Stability against breakup of charges (−1, +3, −1, −2) of masses (2, 1, 1, 1) in a plane

Four point charges move in a continuous plane, with H = Σ pᵢ²/2mᵢ + Σᵢ<ⱼ qᵢqⱼ/rᵢⱼ and ħ = 1. Particles 1 to 4 have charges −1, +3, −1, −2 and masses 2, 1, 1, 1. E is the bottom of the spectrum, at zero total momentum. Labels such as 12 name groups of particles. Is there a bound state, and by how much?

All bounds are rounded outwards (lower ones down, upper ones up). Percentages come from the printed numbers and, except the first trial function's, are rounded down.

By the HVZ theorem the continuum starts at the lowest breakup into two fragments. A trial energy proves binding only against lower bounds on those. A fragment with no attraction counts as 0, and a pair with attraction −g/r and ν = 1/mᵢ + 1/mⱼ has −2g²/ν. Triples are bounded below by a verified local energy (Barta) or by their pairs. Upper bounds come from Gaussians or from their own breakups. Rounded outwards:
12: g = 3, ν = 1.5, energy −12
23: g = 3, ν = 2, energy −9
24: g = 6, ν = 2, energy −36
123: [−18.048, −17.985], at least 49% below its pair 12
124: [−39.378, −39.193], at least 8.8% below its pair 24
234: [−38.027, −37.851], at least 5.1% below its pair 24

The breakups are:
fragments | their charges | energy
124 + 3 | 0, −1 | [−39.378, −39.193]
234 + 1 | 0, −1 | [−38.027, −37.851]
13 + 24 | −2, +1 | −36
123 + 4 | +1, −2 | [−18.048, −17.985]
12 + 34 | +2, −3 | −12
14 + 23 | −3, +2 | −9
134 + 2 | −4, +3 | 0
The lowest is 124 + 3.

A first trial function is exp(−Σ aᵢⱼrᵢⱼ²), with a₁₂ = 0.99, a₂₃ = 0.024, a₂₄ = 14 and the rest zero. Its kinetic energy is Σaν ≈ (0.99 × 1.5 + 0.024 × 2 + 14 × 2) ≈ 29.5. Each ⟨1/r⟩ is √(2π/Ω), where Ω is the pair's resistance in a network of conductances aᵢⱼ: Ω₁₂ = 1.010, Ω₁₃ = 42.68, Ω₁₄ = 1.082, Ω₂₃ = 41.67, Ω₂₄ = 0.07143, Ω₃₄ = 41.74. The potential energy is −3 × 2.494 + 0.3837 + 2 × 2.410 − 3 × 0.3883 − 6 × 9.379 + 2 × 0.3880 ≈ −58.9. The total, about −29.4, is 25% short of −39.378.

Sums of such Gaussians, with every aᵢⱼ locally optimized as a random search adds terms, under a growing cap on their widths, give in ball arithmetic the upper bounds U. Margins are relative, and rounded down.
Gaussians | U | margin below −39.378 | below −39.193 (no proof) | seconds
1 | −29.8 | −24.4% | −24.0% | 0.07
3 | −37.0 | −6.04% | −5.60% | 0.2
8 | −38.8 | −1.47% | −1.01% | 0.7
20 | −39.164 | −0.544% | −0.0740% | 1.4
60 | −39.229 | −0.379% | 0.0918% | 2.9
200 | −39.251 | −0.323% | 0.147% | 10

The best U is 0.058 below the fragments' own upper bound, but two upper bounds prove nothing. Binding stays unproved until 124 + 3 can be shown to lie above −39.251. A separate splitting of H into triples gives E ≥ −40.25, so the binding energy is at most 1.06.

In the last trial state (⟨1/r⟩ is rounded so as to raise the energy, and ⟨r⟩ is uncertified):
pairs | qᵢqⱼ | ⟨1/r⟩ | ⟨r⟩ | ⟨r⟩ of the pair alone
12 | −3 | 5.4437 | 0.399 | 0.250
13 | +1 | 0.98116 | 2.12 | –
14 | +2 | 4.0760 | 0.429 | –
23 | −3 | 1.3301 | 2.06 | 0.333
24 | −6 | 11.611 | 0.175 | 0.167
34 | +2 | 1.1778 | 2.07 | –